A donor in a flat parabolic wire and a perpendicular magnetic field

The confinement has ω_x = 4, and B = 1 lies along z. In effective atomic units and without spin, H = ½(p + A)² + 8x² − 1/r, with A = (0, x). Enclose E, the lowest level with odd parity under (x, y) → (−x, −y), in the 2D continuum.

Bounds, including intermediate ones, are rounded outwards (lower ones down, upper ones up). Gaps and percentages come from the printed numbers.

Expanded, H = H₀ − 1/r with H₀ = ½p² + 8.5x² + x p_y. Its normal modes have Ω⁴ − 17Ω² = 0, or Ω = 0 and 4.123. So its spectrum in the sector starts at E₀ ≈ 2.062.

By the diamagnetic inequality, 0.425(p + A)² − 1/r ≥ −2/0.85. The rest of H is at least 0.7782, so E ≥ −1.5748. Giving 0.2p² to the attraction puts its level n = 3/2 at −(2/9)/0.4. Then H₀ − 0.2p² has Ω⁴ − 10.2Ω² = 0, or Ω = 0 and 3.1937, so it's at least 1.5968. Together, E ≥ 1.0412. From above, the trial function r e^(−λr) with n, m = 3/2, −1 has ⟨H⟩ = 0.5λ² − (2/3)λ − 0.5 + 21.25/λ², and λ = 2.7 gives E ≤ 4.2600.

To prove E ≥ ε, show that H − ε has no negative eigenvalue. For a share t of the kinetic energy, write H − ε = [t(p² + λ²)/2 − 1/r] + W. The bracket is diagonal in the Sturmians, which are Coulomb functions with the common exponent λ and ⟨1/r⟩ = 1. Its entries are tλn − 1, with n = radial nodes + |m| + ½, so only the first few are negative. If W ≥ 0, then W ≥ WP(PWP)⁻¹PW for any projector P (Aronszajn), and with P on a few Sturmians that leaves a finite matrix.

Now P takes all Sturmians with n ≤ N. The upper bound is Rayleigh–Ritz's in the same shells, with its own λ, and both are checked in interval arithmetic.
N | functions | λ | t | lower | upper | gap/binding | seconds, given λ
3/2 | 2 | 3 | 0.17 | 1.11 | 3.1 | 4.6 | 0.01
5/2 | 4 | 2.2 | 0.23 | 1.25 | 2.8 | 3.6 | 0.01
7/2 | 8 | 3 | 0.13 | 1.31 | 2.06 | 1.7 | 0.01
11/2 | 18 | 4 | 0.069 | 1.41 | 1.81 | 0.92 | 0.01
15/2 | 32 | 4 | 0.062 | 1.50 | 1.715 | 0.49 | 0.01
21/2 | 60 | 4 | 0.056 | 1.547 | 1.667 | 0.28 | 0.02
29/2 | 112 | 4 | 0.051 | 1.591 | 1.637 | 0.11 | 0.03
41/2 | 220 | 5 | 0.032 | 1.6163 | 1.6274 | 0.025 | 0.08
57/2 | 420 | 5 | 0.032 | 1.6244 | 1.62580 | 0.0032 | 0.3
73/2 | 684 | 6 | 0.0229 | 1.62548 | 1.62567 | 4.4e-4 | 2
With E₀ ≈ 2.061553, the binding energy obeys 0.43588 ≤ E₀ − E ≤ 0.43608, and relative gaps use its lower end. The earlier lower bounds fall short of the best upper one by 734% (diamagnetic inequality) and 134% (shared kinetic energy).

Keeping only the lowest angular momenta, at N = 41/2 and the same λ, with t searched afresh:
max abs(m) | its weight in ψ at N = 73/2 (uncertified) | lower | upper
1 | 0.6831 | 1.14 | 2.7
3 | 0.2064 | 1.33 | 2.01
5 | 0.0694 | 1.41 | 1.80
7 | 0.0250 | 1.49 | 1.706
9 | 0.0095 | 1.540 | 1.666

The best Ritz function's moments (uncertified), with the first trial's in brackets, are ⟨1/r⟩ ≈ 0.787 (1.80), ⟨x²⟩ ≈ 0.121 (0.343), ⟨y²⟩ ≈ 3.72 (0.343) and ⟨L_z⟩ ≈ 0.0312 (−1.00).

Other levels, bounded the same way:
sector | level | lower | upper | level − E ≥ | ≤
even m | 1 | −1.12972 | −1.12970 | −2.75539 | −2.75518

Varying B:
B | E₀ | binding at least | at most
0.35 | 2.008 | 0.4157 | 0.4173
0.7 | 2.030 | 0.4241 | 0.4257
1 | 2.062 | 0.43588 | 0.43608
1.4 | 2.119 | 0.4570 | 0.4584